Raising a lower bound with T1 and T2 operators, a few at a time: the π electrons of 1,3-pentadiene with its C4–C5 bond stretched to 2.45 Å

1,3-pentadiene (C₅H₈, SMILES C=C/C=C/C, with its heavy atoms numbered from the left), with its C4–C5 bond stretched from 1.49 to 2.45 Å. Bond lengths in Å: C1–C2, C3–C4 1.33. We keep 4 electrons in 4 delocalized RHF/6-31G orbitals, named by their main parts, and freeze the other 34. Filled in the mean field: 1 = p(C1) + p(C2) + p(C3) + p(C4), 2 = p(C1) + p(C2) − p(C3) − p(C4). Empty: 3 = p(C1) − p(C2) − p(C3) + p(C4), 4 = p(C1) − p(C2) + p(C3) − p(C4).

Let a_p and b_p remove an up and a down electron from orbital p, and E_pq = a_p†a_q + b_p†b_q. Then H = Σ h_pq E_pq + ½ Σ (pq|rs) (E_pq E_rs − δ_qr E_ps) is defined by these rounded integrals, with h_pq = h_qp and (pq|rs) = (qp|rs) = (rs|pq). Any others are set to zero. That can drop small repulsion integrals, apart from their mean field, which we add to h. With that and the rounding, this H is only a model of the active space. Energies are in millihartree.
h11 = −1332, h22 = −1173, h33 = −991, h44 = −909, h12 = 2, h13 = 96, h14 = 2, h24 = 72, h34 = −7
(11|11) = 353, (11|22) = 323, (11|33) = 334, (11|44) = 367, (22|22) = 324, (22|33) = 332, (22|44) = 335, (33|33) = 354, (33|44) = 355, (44|44) = 398
(12|12) = 112, (13|13) = 72, (14|14) = 68, (23|23) = 89, (24|24) = 69, (34|34) = 129
(11|13) = −44, (11|24) = −44, (11|34) = 3, (22|12) = −2, (22|13) = 2, (22|24) = −2, (33|14) = −2, (33|23) = −2, (44|12) = −3, (44|13) = −49, (44|24) = −51
(12|14) = −18, (12|23) = 56, (12|24) = 2, (12|34) = 114, (13|24) = 69, (13|34) = −2, (14|23) = 53, (14|34) = −22, (23|34) = 58

E₀ is the lowest energy of this finite-basis H for 4 electrons with total spin 0. ⟨H⟩ is linear in the moments γ_pq = ⟨E_pq⟩ and Γ(pq|rs) = ⟨E_pq E_rs⟩ − δ_qr γ_ps, the spin-free one- and two-electron reduced density matrices (RDMs). As H is real, we can take the state to be real, with γ_pq = γ_qp and Γ(pq|rs) = Γ(rs|pq) = Γ(qp|sr). Minimizing ⟨H⟩ over all values of the moments that meet a chosen set of necessary conditions is a semidefinite program, and gives a lower bound (the variational 2-RDM method, or bootstrap).

Our operators are the excitations E_pq, the triplet excitations M_pq = √6 b_p†a_q, the singlet pairs S_pq = b_q a_p + b_p a_q, the triplet pairs T_pq = √6 a_q a_p, the hole pairs S† and T†, and c_p = √2 a_p and c†. The square roots only clear fractions. Averaging a state over all directions of its spin leaves γ and Γ unchanged, so we always do so, for trial states too. Then γ and Γ determine the averages of our operators' products, through ⟨a_p†a_q⟩ = γ_pq/2, ⟨a_p†b_r†b_s a_q⟩ = [2Γ(pq|rs) + Γ(ps|rq)]/6 and ⟨a_p†a_r†a_s a_q⟩ = [Γ(pq|rs) − Γ(ps|rq)]/6, and the same with a and b exchanged.

The N-representability conditions that we impose are:
- Sum rules, two for the number of electrons and one for the total spin: Σ γ_pp = 4, Σ_r Γ(pq|rr) = 3γ_pq and Σ_r Γ(pr|rq) = 0.
- The square O†O has ⟨O†O⟩ ≥ 0 for every real combination O of the operators in a chosen basis, so that their moment matrix ⟨A†B⟩ is positive semidefinite. It has a block for each type of operator, and the constant 1 counts as type E. Complete blocks give the P (S, T), Q (S†, T†) and G (E, M) conditions.

For a cubic operator O, the three-body terms cancel in the anticommutator {O†, O} = O†O + OO†, which we take as its square. So ⟨{O†, O}⟩ ≥ 0 is one more condition on the same moments (Erdahl). Cubic operators in the basis get blocks of their own, with entries ⟨{A†, B}⟩. The blocks Ec and Ma hold the products E_pq c_r (spin 1/2) and M_pq a_r (spin 3/2), and if complete they give the T2 condition. Sc and Ta hold S_pq c_r (spin 1/2) and T_pq a_r (spin 3/2), and give T1. Not all are independent, as S_pq c_r + S_qr c_p + S_rp c_q = 0. As in the T2′ condition, block Ec can also take linear operators L′ and L″, through ⟨(O + L′)†(O + L′) + (O + L″)(O + L″)†⟩ ≥ 0.

This H is small enough to diagonalize, so we do that first. To make a trial state, we take the main kets of the exact lowest state, and optimize and round their amplitudes. This trial state, which we don't normalize, gives an upper bound. In its kets, pq creates the singlet pair a_p†b_q† + a_q†b_p†, and pp creates a_p†b_p†.
ψ = 1000|11 22⟩ − 191|11 33⟩ + 108|12 34⟩ − 83|22 33⟩ − 82|22 44⟩ − 69|11 44⟩ + 39|33 44⟩ + 25|14 23⟩ − 7|13 44⟩ + 7|24 33⟩ − 4|11 24⟩
Its energy is U ≈ −3322.856, and its correlation energy, counted from its first ket, is 58. The orbitals hold 1.94, 1.89, 0.12 and 0.06 electrons, each rounded separately. By the gap we mean U minus the lower bound, and by a gain or loss a rise or fall of the lower bound. We also use E₀ to judge our progress and decide when to stop.

We start with every linear and quadratic operator in the basis. The bound is then −3324.256.

At each step we look for single operators or small groups that would rule out the current minimizer, and shortlist them, mainly by cheap estimates that use ψ. We try each candidate by solving again, and keep the one that raises the bound most per operator. Those that we show or work through are picked afterwards: the winner, and a sample that favours large gains and violations. Choices are made before rounding, and ties or very near ties are broken arbitrarily. Gains, losses and computed bounds follow from the rounded gaps, so a very small gain or loss shows as zero. Moments, matrix entries, weights and other diagnostics are each rounded from unrounded values, so they can disagree in the last digits, or show as zero when small. Numbers are computed in floating point unless they are called proved. Proved bounds are rounded outwards, and the windows between them come from the printed numbers, as do percentages. By the minimizer we mean the optimal moments, taken near their analytic centre if they aren't unique.

The dual solution is a certificate: it writes ⟨H⟩ as the bound plus nonnegative terms, such as weighted squares. A term's slack is its value in ψ, so the slacks add up to the gap and show where the bound, or ψ, falls short. In a tight certificate, an operator's square can therefore have a large weight only if the operator nearly annihilates ψ. A certificate's split into squares isn't unique, so squares that we quote in different places can come from different splits.

Step 1. The gap is 1.400. We try 22 candidates.
Terms with most slack, taking at most one from each block: the square of E34 + 0.98 E12 + 0.79 E23 + 0.55 E21 + … with weight 81 has 0.27; the square of M14 + 0.8 M23 + 0.31 M12 − 0.26 M32 + … with weight 41 has 0.25.
As a check, we then solve for each operator not yet in block Sc, with these gains: S11c2 → 0.000; S11c3 → 0.000; S11c4 → 0.000; S12c3 → 0.000; S12c4 → 0.000; S13c2 → 0.000; S13c4 → 0.000; S14c2 → 0.198; S14c3 → 0.200; S22c1 → 0.000; S22c3 → 0.000; S22c4 → 0.000; S23c1 → 0.115; S23c4 → 0.111; S24c1 → 0.000; S24c3 → 0.000; S33c1 → 0.000; S33c2 → 0.000; S33c4 → 0.000; S34c1 → 0.000; S34c2 → 0.000; S44c1 → 0.000; S44c2 → 0.000; S44c3 → 0.000.
The best of these is also the best of our candidates. We keep S14c3.

If a square averages to −v at the minimizer, forcing it up to zero should raise the bound by about kv²/2, where k is its stiffness. A new operator often gains more than that, since it allows other squares too. One extra solve gives the stiffness of every square: 1/k = gᵀ(∇²Φ)⁻¹g, where g is the gradient of that average with respect to the independent moments, and Φ = −μ Σ log det is the interior-point solver's barrier, summed over the blocks and scalar inequalities, at the central path's point with μ = gap/200.

Step 2. The gap is 1.200. We try 25 candidates, and show 9.
Slack in each block or other part of the certificate, leaving out any that rounds to zero: E 0.17, M 0.35, S 0.19, S† 0.12, T 0.04, T† 0.04, Sc 0.29.
(a) The minimizer has Γ(11|44) = 0.045 (0.053 in ψ) and γ44 = 0.0619 (0.0591 in ψ). For A = S14c3 and B = S44c2,
⟨{A†, A}⟩ = 4 − 2γ11 − 2γ33 − 2γ44 + Γ(11|33) + 2Γ(11|44) + 2Γ(14|41) + Γ(33|44) = 0
⟨{A†, B}⟩ = 2Γ(14|32) = 0.052, ⟨{B†, B}⟩ = 8 − 4γ22 − 8γ44 + 4Γ(22|44) + 4Γ(44|44) = 0.35
So O = A − 0.1B has ⟨{O†, O}⟩ = −0.0069, against 0.0040 in ψ.
Adding S44c2 would give the enlarged matrix the lowest eigenvalue −0.0076, whose eigenvector's square has stiffness 17000, which suggests a gain of 0.49. It gains 0.272.
(b) The minimizer has Γ(44|44) = 0.034 (0.024 in ψ) and Γ(11|44) = 0.045 (0.053 in ψ). For A = M11a2 and B = M42a4,
⟨{A†, A}⟩ = 3γ11 − 3Γ(11|11) − Γ(11|22) − 2Γ(12|21) = 0.006
⟨{A†, B}⟩ = Γ(11|44) + 2Γ(14|41) = −0.028, ⟨{B†, B}⟩ = 3γ44 − Γ(22|44) − 2Γ(24|42) − 3Γ(44|44) = 0.049
So O = A + 0.5B has ⟨{O†, O}⟩ = −0.010, against 0.0033 in ψ.
Adding M11a2 and M42a4 would give eigenvalue −0.0072 and stiffness 14000, so we expect 0.36. They gain 0.194, though neither helps alone.
Gains from other candidates: M32a3 and M42a4 → 0.194; S11c2, S33c2 and S44c2 → 0.692; S11c3 and S14c2 → 0.271; S13c2 → 0.008; S13c4 → 0.194; S14c2 and S22c3 → 0.199; S34c1 → 0.194.
We keep S44c2.

Step 3. The gap is 0.928. We try 22 candidates, and show 7.
(a) The minimizer has Γ(11|33) = 0.179 (0.168 in ψ) and Γ(22|33) = 0.051 (0.060 in ψ). For A = M12a3 and B = M22a4,
⟨{A†, A}⟩ = 3γ11 − 2Γ(11|22) − 2Γ(11|33) − Γ(12|21) − Γ(13|31) + Γ(22|33) − Γ(23|32) = 0.049
⟨{A†, B}⟩ = −2Γ(12|43) − Γ(13|42) = 0.0587, ⟨{B†, B}⟩ = 3γ22 − 3Γ(22|22) − Γ(22|44) − 2Γ(24|42) = 0.060
So O = A − 0.9B has ⟨{O†, O}⟩ = −0.0081, against 0.00091 in ψ.
Adding M12a3 and M22a4 would give eigenvalue −0.0047 and stiffness 23000, so we expect 0.25. They gain 0.238, though neither helps alone.
(b) The minimizer has Γ(22|33) = 0.051 (0.060 in ψ) and γ33 = 0.121 (0.117 in ψ). For A = S22c3, B = S11c3 and C = S44c3,
⟨{A†, A}⟩ = 8 − 8γ22 − 4γ33 + 4Γ(22|22) + 4Γ(22|33) = 0.066
⟨{A†, B}⟩ = 4Γ(12|12) = 0.168, ⟨{B†, B}⟩ = 8 − 8γ11 − 4γ33 + 4Γ(11|11) + 4Γ(11|33) = 0.36
⟨{A†, C}⟩ = 4Γ(24|24) = −0.52, ⟨{B†, C}⟩ = 4Γ(14|14) = −0.78, ⟨{C†, C}⟩ = 8 − 4γ33 − 8γ44 + 4Γ(33|44) + 4Γ(44|44) = 7.32
So O = A − 0.4B + 0.03C has ⟨{O†, O}⟩ = −0.017, against 0.0009 in ψ.
Adding S11c3, S22c3 and S44c3 would give eigenvalue −0.015 and stiffness 1900, so we expect 0.21. They gain 0.287, and separately they gain 0.000, 0.000 and 0.000.
(c) The minimizer has Γ(22|33) = 0.051 (0.060 in ψ) and γ33 = 0.121 (0.117 in ψ). For A = S33c2, B = S44c2 and C = S11c2,
⟨{A†, A}⟩ = 8 − 4γ22 − 8γ33 + 4Γ(22|33) + 4Γ(33|33) = 0.065
⟨{A†, B}⟩ = 4Γ(34|34) = 0.159, ⟨{B†, B}⟩ = 8 − 4γ22 − 8γ44 + 4Γ(22|44) + 4Γ(44|44) = 0.36
⟨{A†, C}⟩ = 4Γ(13|13) = −0.60, ⟨{B†, C}⟩ = 4Γ(14|14) = −0.78, ⟨{C†, C}⟩ = 8 − 8γ11 − 4γ22 + 4Γ(11|11) + 4Γ(11|22) = 7.32
So O = A − 0.3B + 0.05C has ⟨{O†, O}⟩ = −0.016, against 0.0016 in ψ.
Adding S11c2 and S33c2 would give eigenvalue −0.016 and stiffness 1600, so we expect 0.20. They gain 0.420, and separately they gain 0.035 and 0.013.
Gains from other candidates: M12a4, M21a4 and M41a2 → 0.286; M31a3 and M42a3 → 0.180; S11c2 → 0.035; S33c2 → 0.013.
We keep S11c2 and S33c2. To see why S33c2 and S11c2 go together, note that S33c2|22 33⟩ = S11c2|11 22⟩. These kets have amplitudes −83 and 1000 in ψ, so they cancel in S33c2 + 0.083 S11c2. Its square averages to 0.032 in ψ, against 0.086 for S33c2 alone. The new certificate has S11c2 in the square of S33c2 + 0.56 S14c3 − 0.44 S44c2 + 0.06 S11c2, with weight 28, and its cross terms with S11c2 supply 14 of the coefficient 72 of Γ(13|13) in ⟨H⟩.

Step 4. The gap is 0.508. We try 25 candidates, and show 8.
Terms with most slack: the square of E23 + 0.76 E34 + 0.67 E12 + 0.48 E21 + … with weight 86 has 0.11; the square of M14 + 0.47 M23 + 0.2 M34 − 0.2 M32 + … with weight 30 has 0.08.
(a) The minimizer has Γ(11|24) = −0.004 (−0.012 in ψ; coefficient −88 in ⟨H⟩, counting every term with this moment) and Γ(12|43) = −0.0556 (−0.0529 in ψ; coefficient 228 in ⟨H⟩). For A = S14c3, B = S23c1 and C = S33c2,
⟨{A†, A}⟩ = 4 − 2γ11 − 2γ33 − 2γ44 + Γ(11|33) + 2Γ(11|44) + 2Γ(14|41) + Γ(33|44) = 0.0101
⟨{A†, B}⟩ = γ24 − Γ(11|24) − Γ(12|41) − Γ(23|34) − Γ(24|33) = −0.0033, ⟨{B†, B}⟩ = 4 − 2γ11 − 2γ22 − 2γ33 + Γ(11|22) + Γ(11|33) + 2Γ(22|33) + 2Γ(23|32) = 0.0062
⟨{A†, C}⟩ = −2Γ(12|43) − 2Γ(13|42) = 0.0306, ⟨{B†, C}⟩ = 2γ13 + 2Γ(12|23) − 2Γ(13|33) = 0.0013, ⟨{C†, C}⟩ = 8 − 4γ22 − 8γ33 + 4Γ(22|33) + 4Γ(33|33) = 0.094
So O = A + 0.5B − 0.3C has ⟨{O†, O}⟩ = −0.0019, against 0.0039 in ψ.
Adding S23c1 would give eigenvalue −0.0017 and stiffness 14000, so we expect 0.020. It gains 0.040.
(b) The minimizer has Γ(12|43) = −0.0556 (−0.0529 in ψ; coefficient 228 in ⟨H⟩). For A = M12a3 and B = M22a4,
⟨{A†, A}⟩ = 3γ11 − 2Γ(11|22) − 2Γ(11|33) − Γ(12|21) − Γ(13|31) + Γ(22|33) − Γ(23|32) = 0.0684
⟨{A†, B}⟩ = −2Γ(12|43) − Γ(13|42) = 0.0709, ⟨{B†, B}⟩ = 3γ22 − 3Γ(22|22) − Γ(22|44) − 2Γ(24|42) = 0.0672
So O = A − B has ⟨{O†, O}⟩ = −0.0062, against 0.0014 in ψ.
Adding M12a3 and M22a4 would give eigenvalue −0.0031 and stiffness 30000, so we expect 0.14. They gain 0.109, though neither helps alone.
(c) The minimizer has Γ(23|32) = −0.0428 (−0.0416 in ψ; coefficient 89 in ⟨H⟩) and Γ(22|33) = 0.0592 (0.0604 in ψ). For A = S23c1 and B = S13c2,
⟨{A†, A}⟩ = 4 − 2γ11 − 2γ22 − 2γ33 + Γ(11|22) + Γ(11|33) + 2Γ(22|33) + 2Γ(23|32) = 0.0062
⟨{A†, B}⟩ = −2 + γ11 + γ22 + γ33 − Γ(11|33) + Γ(12|21) − Γ(13|31) − Γ(22|33) − Γ(23|32) = 0.028, ⟨{B†, B}⟩ = 4 − 2γ11 − 2γ22 − 2γ33 + Γ(11|22) + 2Γ(11|33) + 2Γ(13|31) + Γ(22|33) = 0.063
So O = A − 0.4B has ⟨{O†, O}⟩ = −0.0061, against 0.00037 in ψ.
Adding S13c2 and S23c1 would give eigenvalue −0.0083 and stiffness 3700, so we expect 0.13. They gain 0.189, and separately they gain 0.071 and 0.040.
Gains from other candidates: S11c4 → 0.027; S11c4 and S13c2 → 0.173; S12c3 → 0.060; S13c4 → 0.094; S34c1 → 0.094.
We keep S13c2 and S23c1. Since S13c2 takes an electron from the nearly empty orbital 3, and its adjoint puts an electron into the nearly full orbital 1, both nearly annihilate ψ, and its square averages to only 0.065 there. The new certificate has S13c2 in the square of S23c1 − 0.47 S13c2 − 0.45 S33c2 + 0.15 S44c2 + …, with weight 19, and its cross terms with S13c2 supply 18 of the coefficient 72 of Γ(13|31) in ⟨H⟩.

Step 5. The gap is 0.319. We try 24 candidates, and show 11.
Slack by part: E 0.116, M 0.080, S 0.070, S† 0.034, Sc 0.019.
Terms with most slack: the square of E23 + 0.94 E34 + 0.83 E12 + 0.6 E21 + … with weight 53 has 0.10; the square of M14 + 0.4 M23 + 0.29 M12 − 0.18 M32 + … with weight 35 has 0.08.
(a) The minimizer has Γ(11|33) = 0.173 (0.168 in ψ) and Γ(12|43) = −0.0549 (−0.0529 in ψ; coefficient 228 in ⟨H⟩). For A = M12a3 and B = M22a4,
⟨{A†, A}⟩ = 3γ11 − 2Γ(11|22) − 2Γ(11|33) − Γ(12|21) − Γ(13|31) + Γ(22|33) − Γ(23|32) = 0.0671
⟨{A†, B}⟩ = −2Γ(12|43) − Γ(13|42) = 0.07127, ⟨{B†, B}⟩ = 3γ22 − 3Γ(22|22) − Γ(22|44) − 2Γ(24|42) = 0.0745
So O = A − 0.95B has ⟨{O†, O}⟩ = −0.0011, against 0.0010 in ψ.
Adding M12a3 and M22a4 would give eigenvalue −0.00060 and stiffness 51000, so we expect 0.009. They gain 0.009, though neither helps alone.
(b) The minimizer has γ33 = 0.1187 (0.1173 in ψ) and Γ(13|42) = 0.0386 (0.0367 in ψ; coefficient 138 in ⟨H⟩). For A = S13c4, B = S33c2 and C = S23c1,
⟨{A†, A}⟩ = 4 − 2γ11 − 2γ33 − 2γ44 + 2Γ(11|33) + Γ(11|44) + 2Γ(13|31) + Γ(33|44) = 0.0642
⟨{A†, B}⟩ = 2Γ(13|42) = 0.0773, ⟨{B†, B}⟩ = 8 − 4γ22 − 8γ33 + 4Γ(22|33) + 4Γ(33|33) = 0.0909
⟨{A†, C}⟩ = γ24 + Γ(12|41) − Γ(23|34) − Γ(24|33) = 0.0041, ⟨{B†, C}⟩ = 2γ13 + 2Γ(12|23) − 2Γ(13|33) = −0.0017, ⟨{C†, C}⟩ = 4 − 2γ11 − 2γ22 − 2γ33 + Γ(11|22) + Γ(11|33) + 2Γ(22|33) + 2Γ(23|32) = 0.012
So O = A − 0.8B − 0.4C has ⟨{O†, O}⟩ = −0.0038, against 0.0012 in ψ.
Adding S13c4 would give eigenvalue −0.0028 and stiffness 3200, so we expect 0.013. It gains 0.139.
Gains from other candidates: S11c4 → 0.067; S11c4, S22c4 and S33c4 → 0.225; S22c4 → 0.052; S23c4 → 0.013; S24c3 → 0.011; S33c4 → 0.030; S34c1 → 0.139; S34c2 → 0.012; S34c2 and S44c1 → 0.016.
We keep S13c4. Since S13c4 takes an electron from the nearly empty orbital 4, and its adjoint puts an electron into the nearly full orbital 1, both nearly annihilate ψ, and its square averages to only 0.065 there. The new certificate has S13c4 in the square of S14c3 + 0.78 S13c4 − 0.4 S23c1 − 0.27 S44c2 + …, with weight 105, and its cross terms with S13c4 supply 90 of the coefficient 228 of Γ(12|34) in ⟨H⟩.

Step 6. The gap is 0.180. We try 22 candidates, and show 9.
Terms with most slack: the square of M14 + 0.4 M23 − 0.18 M32 + 0.15 M12 + … with weight 39 has 0.050; the square of E23 + 0.3 E34 + 0.27 E12 + 0.21 E21 + … with weight 25 has 0.041.
(a) The minimizer has Γ(23|32) = −0.0432 (−0.0416 in ψ; coefficient 89 in ⟨H⟩) and γ33 = 0.1182 (0.1173 in ψ). For A = S23c1, B = S13c2 and C = S44c1,
⟨{A†, A}⟩ = 4 − 2γ11 − 2γ22 − 2γ33 + Γ(11|22) + Γ(11|33) + 2Γ(22|33) + 2Γ(23|32) = 0.0114
⟨{A†, B}⟩ = −2 + γ11 + γ22 + γ33 − Γ(11|33) + Γ(12|21) − Γ(13|31) − Γ(22|33) − Γ(23|32) = 0.0278, ⟨{B†, B}⟩ = 4 − 2γ11 − 2γ22 − 2γ33 + Γ(11|22) + 2Γ(11|33) + 2Γ(13|31) + Γ(22|33) = 0.0690
⟨{A†, C}⟩ = 4Γ(24|34) = 0.0087, ⟨{B†, C}⟩ = −2Γ(24|34) = −0.004, ⟨{C†, C}⟩ = 8 − 4γ11 − 8γ44 + 4Γ(11|44) + 4Γ(44|44) = 0.09
So O = A − 0.4B − 0.1C has ⟨{O†, O}⟩ = −0.0010, against 0.0012 in ψ.
Adding S44c1 would give eigenvalue −0.0011 and stiffness 14000, so we expect 0.008. It gains 0.017.
(b) The minimizer has Γ(11|24) = −0.004 (−0.012 in ψ; coefficient −88 in ⟨H⟩) and γ13 = 0.0019 (−0.0003 in ψ; coefficient 192 in ⟨H⟩). For A = S14c3, B = S13c2, C = S11c4 and D = S13c4,
⟨{A†, A}⟩ = 4 − 2γ11 − 2γ33 − 2γ44 + Γ(11|33) + 2Γ(11|44) + 2Γ(14|41) + Γ(33|44) = 0.01138
⟨{A†, B}⟩ = γ24 − Γ(11|24) − Γ(12|41) + Γ(23|34) = −0.00282, ⟨{B†, B}⟩ = 4 − 2γ11 − 2γ22 − 2γ33 + Γ(11|22) + 2Γ(11|33) + 2Γ(13|31) + Γ(22|33) = 0.06901
⟨{A†, C}⟩ = 2γ13 − 2Γ(11|13) + 2Γ(14|43) = 0.00045, ⟨{B†, C}⟩ = 2Γ(13|42) = 0.07724, ⟨{C†, C}⟩ = 8 − 8γ11 − 4γ44 + 4Γ(11|11) + 4Γ(11|44) = 0.0880
⟨{A†, D}⟩ = −2 + γ11 + γ33 + γ44 − Γ(11|33) − Γ(11|44) − Γ(13|31) − Γ(14|41) + Γ(34|43) = 0.02788, ⟨{B†, D}⟩ = −2γ24 + Γ(11|24) + Γ(24|33) = −0.00001, ⟨{C†, D}⟩ = −4γ13 + 4Γ(11|13) + 2Γ(13|44) = 0.00785, ⟨{D†, D}⟩ = 4 − 2γ11 − 2γ33 − 2γ44 + 2Γ(11|33) + Γ(11|44) + 2Γ(13|31) + Γ(33|44) = 0.0690
So O = A + 0.5B − 0.4C − 0.36D has ⟨{O†, O}⟩ = −0.00023, against 0.00010 in ψ.
Adding S11c4 would give eigenvalue −0.0013 and stiffness 20000, so we expect 0.017. It gains 0.026.
Gains from other candidates: M21a3, M22a4 and M31a2 → 0.041; S22c1 → 0.022; S22c1, S33c1 and S44c1 → 0.052; S23c4 → 0.020; S24c3 → 0.022; S33c1 → 0.020; S34c2 → 0.022.
We keep S11c4.

Step 7. The gap is 0.154. We try 22 candidates, and show 12.
Slack by part: E 0.064, M 0.044, S 0.016, S† 0.019, Sc 0.011.
(a) The minimizer has Γ(23|32) = −0.0431 (−0.0416 in ψ; coefficient 89 in ⟨H⟩) and Γ(12|24) = −0.016 (0.000 in ψ; coefficient 4 in ⟨H⟩). For A = S23c1, B = S13c2, C = S34c2 and D = S44c2,
⟨{A†, A}⟩ = 4 − 2γ11 − 2γ22 − 2γ33 + Γ(11|22) + Γ(11|33) + 2Γ(22|33) + 2Γ(23|32) = 0.01194
⟨{A†, B}⟩ = −2 + γ11 + γ22 + γ33 − Γ(11|33) + Γ(12|21) − Γ(13|31) − Γ(22|33) − Γ(23|32) = 0.02811, ⟨{B†, B}⟩ = 4 − 2γ11 − 2γ22 − 2γ33 + Γ(11|22) + 2Γ(11|33) + 2Γ(13|31) + Γ(22|33) = 0.0682
⟨{A†, C}⟩ = γ14 + Γ(12|24) − Γ(13|34) − Γ(14|33) = −0.0077, ⟨{B†, C}⟩ = −2γ14 + 2Γ(13|34) + Γ(14|22) + 2Γ(14|33) = 0.0079, ⟨{C†, C}⟩ = 4 − 2γ22 − 2γ33 − 2γ44 + Γ(22|33) + Γ(22|44) + 2Γ(33|44) + 2Γ(34|43) = 0.136
⟨{A†, D}⟩ = −2Γ(14|34) = 0.0056, ⟨{B†, D}⟩ = 4Γ(14|34) = −0.011, ⟨{C†, D}⟩ = −4γ34 + 2Γ(22|34) + 4Γ(34|44) = −0.002, ⟨{D†, D}⟩ = 8 − 4γ22 − 8γ44 + 4Γ(22|44) + 4Γ(44|44) = 0.32
So O = A − 0.4B + 0.1C − 0.03D has ⟨{O†, O}⟩ = −0.00075, against 0.0015 in ψ.
Adding S34c2 would give eigenvalue −0.00088 and stiffness 31000, so we expect 0.012. It gains 0.018.
(b) The minimizer has Γ(12|12) = 0.0405 (0.0393 in ψ; coefficient 112 in ⟨H⟩). For A = S11c4, B = S22c4 and C = S33c4,
⟨{A†, A}⟩ = 8 − 8γ11 − 4γ44 + 4Γ(11|11) + 4Γ(11|44) = 0.0882
⟨{A†, B}⟩ = 4Γ(12|12) = 0.1620, ⟨{B†, B}⟩ = 8 − 8γ22 − 4γ44 + 4Γ(22|22) + 4Γ(22|44) = 0.3200
⟨{A†, C}⟩ = 4Γ(13|13) = −0.629, ⟨{B†, C}⟩ = 4Γ(23|23) = −1.428, ⟨{C†, C}⟩ = 8 − 8γ33 − 4γ44 + 4Γ(33|33) + 4Γ(33|44) = 7.30
So O = A − 0.9B − 0.09C has ⟨{O†, O}⟩ = −0.0032, against 0.00057 in ψ.
Adding S22c4 and S33c4 would give eigenvalue −0.0023 and stiffness 24000, so we expect 0.063. They gain 0.067, and separately they gain 0.015 and 0.005.
Gains from other candidates: M21a3, M22a4 and M31a2 → 0.043; M23a4, M31a3 and M32a4 → 0.042; S11c3 → 0.007; S12c4 → 0.014; S22c1 → 0.019; S22c1, S22c4 and S33c4 → 0.091; S22c1, S33c1 and S44c1 → 0.051; S22c3 → 0.011; S23c4 → 0.016; S44c3 → 0.017.
We keep S22c4 and S33c4. Note that (S22c4)†|11 33⟩ = (S33c4)†|11 22⟩. These kets have amplitudes −191 and 1000 in ψ, so they cancel in the adjoint of S22c4 + 0.19 S33c4. Its square averages to 0.041 in ψ, against 0.32 for S22c4 alone. The new certificate has S33c4 in the square of S23c1 − 0.58 S22c4 − 0.57 S13c4 − 0.06 S33c4 + …, with weight 74, and its cross terms with S33c4 supply 22 of the coefficient 89 of Γ(23|23) in ⟨H⟩.

With 10 operators added, the bound is −3322.943 and the gap is 0.087. We stop here, because little is left to gain in this way.

To judge what completing one block would gain, we can add up kv²/2 over the negative eigenvectors that it would have at the last minimizer:
block | lowest eigenvalue | Σ kv²/2 | gain
Ec | −0.0031 | 0.048 | 0.067
Ma | −0.0025 | 0.008 | 0.052
Sc | −0.0027 | 0.007 | 0.052
Ta | 0 | 0 | 0.000
Completing every cubic block would leave a gap of 0.020.

To see which of the first 6 choices still matter, we take each out of the final basis in turn:
operators | gain when added | loss if removed now
S14c3 | 0.200 | 0.043
S44c2 | 0.272 | 0.003
S11c2, S33c2 | 0.420 | 0.074
S13c2, S23c1 | 0.189 | 0.171
S13c4 | 0.139 | 0.007
S11c4 | 0.026 | 0.001

The sum-of-squares certificate for the conditions that we chose, rounded to rational numbers and verified in exact arithmetic, proves E₀ ≥ −3322.944. These are some of its main squares:
weight | operator | slack
125 | S12† + 0.19 S34† − 0.11 S14† + … | 0.006
72 | E24 + 0.88 E13 + 0.21 E31 − 0.24 + … | 0.011
77 | S23c1 − 0.55 S22c4 − 0.47 S13c4 + 0.42 S13c2 + … | 0.001
63 | S14c3 − 0.4 S33c2 + 0.32 S13c4 + 0.13 S22c4 + … | 0.001
38 | S13c4 − 0.4 S44c2 − 0.32 S11c4 + 0.2 S33c2 + … | 0.002
31 | S11c4 − 0.83 S13c2 − 0.16 S22c4 + 0.11 S33c2 + … | 0.002
Note that E24|12 34⟩ = −E31|11 22⟩ and E24|14 23⟩ = −E31|11 22⟩. In ψ, |12 34⟩, |14 23⟩ and |11 22⟩ have amplitudes 108, 25 and 1000, so they cancel in E24 + 0.13 E31. Its square averages to 0.010 in ψ, against 0.044 for E24 alone.

With the trial state, we have proved −3322.944 ≤ E₀ ≤ −3322.856, a window of 0.088, or 0.15% of ψ's correlation energy. Our earlier diagonalization gave E₀ ≈ −3322.876, so the lower bound is off by 0.068 and the upper by 0.020.